20 free fermions in a floor plan of twelve rectangles

A · · B ·
C D E F G
H I J · ·
K · L · ·

The lettered columns are 1, 1, 3, 1 and 1 wide, and the rows, from the top, 2, 2, 3 and 3 high. Spinless fermions fill the lowest 20 levels λₙ of the continuum −∇² in their union, which has hard walls. Bound each level and the total energy. How evenly do they spread?

Bounds are rounded outwards (lower ones down, upper ones up). Gaps and percentages come from the printed bounds.

With area 45, the Li–Yau bound on the sum is 2π×20²/45 ≥ 55.85. Cutting the region into rectangles, and freeing each side that isn't entirely wall, lowers every level. A rectangle's levels are π² times the sum of (half-waves/length)² along x and y:

piece | size | hard on | levels/π²
A, B | 1×2 | left, right, top | too high: 1 + (1/4)² = 17/16
C | 1×2 | left | (1/2)² + 0 = 1/4; (1/2)² + (1/2)² = 1/2; too high: (1/2)² + 1 = 5/4
DE | 4×2 | top | 0 + (1/4)² = 1/16; (1/4)² + (1/4)² = 1/8; (1/2)² + (1/4)² = 5/16; 0 + (3/4)² = 9/16; (1/4)² + (3/4)² = 5/8; (3/4)² + (1/4)² = 5/8; too high: (1/2)² + (3/4)² = 13/16
FG | 2×2 | right, bottom | (1/4)² + (1/4)² = 1/8; (1/4)² + (3/4)² = 5/8; (3/4)² + (1/4)² = 5/8; too high: (3/4)² + (3/4)² = 9/8
HIJ | 5×3 | left, right | (1/5)² + 0 = 1/25; (1/5)² + (1/3)² = 34/225; (2/5)² + 0 = 4/25; (2/5)² + (1/3)² = 61/225; (3/5)² + 0 = 9/25; (3/5)² + (1/3)² = 106/225; (1/5)² + (2/3)² = 109/225; (2/5)² + (2/3)² = 136/225; too high: (4/5)² + 0 = 16/25
K | 1×3 | left, right, bottom | too high: 1 + (1/6)² = 37/36
L | 3×3 | left, right, bottom | (1/3)² + (1/6)² = 5/36; (1/3)² + (1/2)² = 13/36; (2/3)² + (1/6)² = 17/36; too high: (2/3)² + (1/2)² = 25/36

Hard partitions raise every level:

piece | size | levels/π²
A, B | 1×2 | too high: 1 + (1/2)² = 5/4
CDEHIJ | 5×5 | (1/5)² + (1/5)² = 2/25; (1/5)² + (2/5)² = 1/5; (2/5)² + (1/5)² = 1/5; (2/5)² + (2/5)² = 8/25; (1/5)² + (3/5)² = 2/5; (3/5)² + (1/5)² = 2/5; (2/5)² + (3/5)² = 13/25; (3/5)² + (2/5)² = 13/25; (1/5)² + (4/5)² = 17/25; (4/5)² + (1/5)² = 17/25; (3/5)² + (3/5)² = 18/25; (2/5)² + (4/5)² = 4/5; (4/5)² + (2/5)² = 4/5; (3/5)² + (4/5)² = 1; (4/5)² + (3/5)² = 1; too high: (1/5)² + 1 = 26/25
FG | 2×2 | (1/2)² + (1/2)² = 1/2; too high: (1/2)² + 1 = 5/4
K | 1×3 | too high: 1 + (1/3)² = 10/9
L | 3×3 | (1/3)² + (1/3)² = 2/9; (1/3)² + (2/3)² = 5/9; (2/3)² + (1/3)² = 5/9; (2/3)² + (2/3)² = 8/9; too high: (1/3)² + 1 = 10/9

Crouzeix–Raviart levels μₙ on triangles of diameter at most h give 1/λₙ ≤ 1/μₙ + (0.1893h)² (Liu). This proves λ₂₄ ≥ 9.67, which lets the Lehmann–Goerisch method turn 23 piecewise polynomial Ritz functions into lower bounds. Level by level, there are four lower bounds and two upper ones:

n | ≥ cut | ≥ enclosing 7×10 box | ≥ Liu | ≥ Lehmann | ≤ Ritz | ≤ partitioned
1 | 0.394 | 0.300 | 0.700 | 0.70319 | 0.70320 | 0.790
2 | 0.616 | 0.596 | 1.386 | 1.39464 | 1.39465 | 1.974
3 | 1.233 | 0.904 | 1.805 | 1.81971 | 1.81973 | 1.974
4 | 1.233 | 1.089 | 2.036 | 2.04879 | 2.04880 | 2.194
5 | 1.370 | 1.200 | 2.674 | 2.70446 | 2.70448 | 3.159
6 | 1.491 | 1.693 | 3.028 | 3.06069 | 3.06071 | 3.948
7 | 1.579 | 1.780 | 3.494 | 3.53502 | 3.53504 | 3.948
8 | 2.467 | 1.911 | 3.904 | 3.94966 | 3.94969 | 4.935
9 | 2.675 | 2.207 | 4.178 | 4.23102 | 4.23104 | 5.133
10 | 3.084 | 2.384 | 4.615 | 4.67545 | 4.67549 | 5.133
11 | 3.553 | 2.668 | 4.992 | 5.06244 | 5.06248 | 5.484
12 | 3.564 | 2.701 | 5.166 | 5.23687 | 5.23690 | 5.484
13 | 4.649 | 3.273 | 6.012 | 6.11489 | 6.11496 | 6.712
14 | 4.660 | 3.321 | 6.225 | 6.33388 | 6.33399 | 6.712
15 | 4.781 | 3.391 | 6.400 | 6.51525 | 6.51541 | 7.107
16 | 4.934 | 3.617 | 6.785 | 6.91783 | 6.91799 | 7.896
17 | 5.551 | 3.754 | 7.226 | 7.36715 | 7.36754 | 7.896
18 | 5.965 | 4.110 | 7.532 | 7.69421 | 7.69459 | 8.773
19 | 6.168 | 4.280 | 8.054 | 8.26628 | 8.26731 | 9.870
20 | 6.168 | 4.358 | 8.287 | 8.47380 | 8.47520 | 9.870

Below, bracketing sums the cut and partitioned columns, and the finer Liu row and the last row sum theirs. The other rows are separate runs. Rows with a polynomial degree use Lehmann–Goerisch and Ritz, on meshes that are plain or graded towards the re-entrant corners. Liu's totals are compared with the last upper bound.

method | size | total ≥ | total ≤ | gap/upper | time
bracketing | 8 and 6 pieces | 66 | 109 | 39% | –
Liu, h = 0.90 | 528 edges | 76.81 | – | 20% | 70 ms
Liu, h = 0.23 | 8880 edges | 94.49 | – | 1.7% | 1.5 s
degree 2 | 153 functions | no bound, as Ritz value 23 is 10.86 | 101.9 | – | 10 ms
degree 3 | 370 functions | 87.1 | 96.8 | 10% | 50 ms
degree 3, graded | 1036 functions | 92.7 | 96.5 | 3.9% | 0.1 s
degree 5, graded | 4866 functions | 96.1052 | 96.1092 | 0.0042% | 0.5 s

A uniform gas would have 0.444 particles per unit area. The trial determinant has these densities, uncertified and rounded one by one:

0.02    ·    · 0.03    ·
0.41 0.56 0.58 0.49 0.30
0.45 0.61 0.61    ·    ·
0.01    · 0.47    ·    ·